Lowest level of a polyomino of 13 squares with attractive walls

· · A · ·
B C D E F
G H I J K
L · · · ·
M · · · ·

In the union of these 13 unit squares, a particle has the energy ∫|∇ψ|² + ∮αψ², so that ∂ψ/∂n + αψ = 0 on the boundary. Here α = −1.5 on every wall. Bound the lowest eigenvalue λ, in the continuum. Also bound s = ∫ψ² over the walls with α = −1.5, for the normalized ground state.

Bounds are rounded outwards (lower ones down, upper ones up). Gaps and the bounds on s come from the printed numbers.

A constant ψ gives λ ≤ (−1.5×20)/13 = −30/13. Along a straight run of squares, the energy per unit probability is at least the lowest level of an interval with the same length and end coefficients.

direction | runs | length | α at the ends | level ≥
along x | A, L, M | 1 | −1.5, −1.5 | −3.9219
along x | BCDEF, GHIJK | 5 | −1.5, −1.5 | −2.2550
along y | ADI | 3 | −1.5, −1.5 | −2.3431
along y | BGLM | 4 | −1.5, −1.5 | −2.2718
along y | CH, EJ, FK | 2 | −1.5, −1.5 | −2.6303

No square's two runs are cheaper than A's, so slicing gives λ ≥ −6.265.

From above, try a piecewise bilinear ψ with these corner values:

 ·  ·  0  0  ·  ·
 0  0  0  0  0  0
 0  0  0  0  0  0
 1  0  0  0  0  0
 4  4  ·  ·  ·  ·
19 19  ·  ·  ·  ·

Summed over A to M, ∫|∇ψ|² = (0 + 0 + 0 + 0 + 0 + 0 + 4 + 0 + 0 + 0 + 0 + 76 + 1350)/6 = 715/3 and ∫ψ² = (0 + 0 + 0 + 0 + 0 + 0 + 4 + 0 + 0 + 0 + 0 + 220 + 5436)/36 = 1415/9. The integral of ψ² is 2027/3 where α = −1.5. So λ ≤ −13953/2830 ≤ −4.930.

Hersch's method gives each shared edge its own number p, and adds p∫ψ² over that edge to the energy on one side and −p∫ψ² on the other, which changes nothing in total. Each square then separates into intervals with these Robin coefficients at their ends (α at walls), and λ is at least the lowest square's level. The table gives each interval's two coefficients and its ground state, with rounded constants and coordinates measured within the square, and adds up the exact levels, each rounded down.

square | x ends: ground state | y ends: ground state | level ≥
A | (−1.5, −1.5): cosh(1.98x − 0.99) | (1.52, −1.5): sinh(1.50y + 2.5) | −3.9219 − 2.2469 = −6.1688
B | (−1.5, 1.5): exp(−1.5x) | (−1.498, −1.5): cosh(1.98y − 0.99) | −2.2500 − 3.9185 = −6.1685
C | (−1.5, 1.675): sinh(1.49(1−x) + 1.4) | (−1.513, −1.5): cosh(1.99(1−y) − 0.99) | −2.2237 − 3.9438 = −6.1675
D | (−1.675, 1.742): sinh(1.67(1−x) + 1.9) | (−1.055, −1.52): cosh(1.84y − 0.65) | −2.7976 − 3.3707 = −6.1683
E | (−1.742, 1.09): cosh(1.77(1−x) + 0.72) | (−0.743, −1.5): cosh(1.75y − 0.45) | −3.1198 − 3.0468 = −6.1666
F | (−1.09, −1.5): cosh(1.83x − 0.68) | (−0.368, −1.5): cosh(1.67y − 0.22) | −3.3645 − 2.8035 = −6.1680
G | (−1.5, 1.979): sinh(1.48(1−x) + 0.97) | (−1.985, 1.498): cosh(2.00(1−y) + 0.97) | −2.1831 − 3.9820 = −6.1651
H | (−1.979, 1.958): cosh(1.98(1−x) + 2.6) | (−1.5, 1.513): sinh(1.50(1−y) + 2.7) | −3.9181 − 2.2480 = −6.1661
I | (−1.958, 1.927): cosh(1.96(1−x) + 2.4) | (−1.5, 1.055): cosh(1.53(1−y) + 0.85) | −3.8363 − 2.3290 = −6.1653
J | (−1.927, 1.335): cosh(1.94(1−x) + 0.84) | (−1.5, 0.743): cosh(1.55(1−y) + 0.52) | −3.7704 − 2.3977 = −6.1681
K | (−1.335, −1.5): cosh(1.92x − 0.86) | (−1.5, 0.368): cosh(1.58(1−y) + 0.24) | −3.6680 − 2.5002 = −6.1682
L | (−1.5, −1.5): cosh(1.98x − 0.99) | (−1.52, 1.985): sinh(1.50(1−y) + 0.98) | −3.9219 − 2.2470 = −6.1689
M | (−1.5, −1.5): cosh(1.98x − 0.99) | (−1.5, 1.52): sinh(1.50(1−y) + 2.5) | −3.9219 − 2.2469 = −6.1688

Hence λ ≥ −6.1689, set by L. Subdividing tightens this. Each row below uses the optimal p on its grid for the lower bound, and Rayleigh–Ritz with piecewise biquadratic functions for the upper one. Graded parts grow as 1:3:5:… from both ends.

parts per side | numbers p | functions | lower | upper | gap/(−upper) | time
1 | 16 | 73 | −6.1687 | −6.1516 | 0.28% | 10 ms
2 equal | 84 | 249 | −6.1677 | −6.1647 | 0.049% | 30 ms
4 graded | 376 | 913 | −6.16717 | −6.16661 | 0.0091% | 50 ms
8 graded | 1584 | 3489 | −6.167037 | −6.166958 | 0.0013% | 0.2 s
16 graded | 6496 | 13633 | −6.167000 | −6.166983 | 0.00028% | 0.9 s

If α = −1.5 is changed to β, the old ground state shows that the new level is at most −6.166983 + (β + 1.5)s.

β | lower | upper | hence
−2.25 | −11.864 | −11.863 | s ≤ 7.60
−1.65 | −7.1585 | −7.1584 | s ≤ 6.62
−1.35 | −5.2461 | −5.2460 | s ≥ 6.13
−0.75 | −2.2299 | −2.2297 | s ≥ 5.24

The best biquadratic trial state has s = 6.37, with 47.3% along the bottom of M, 26.4% along the left of BGLM, 26.3% along the right of LM, <0.1% along the bottom of HIJK and <0.1% along the other six.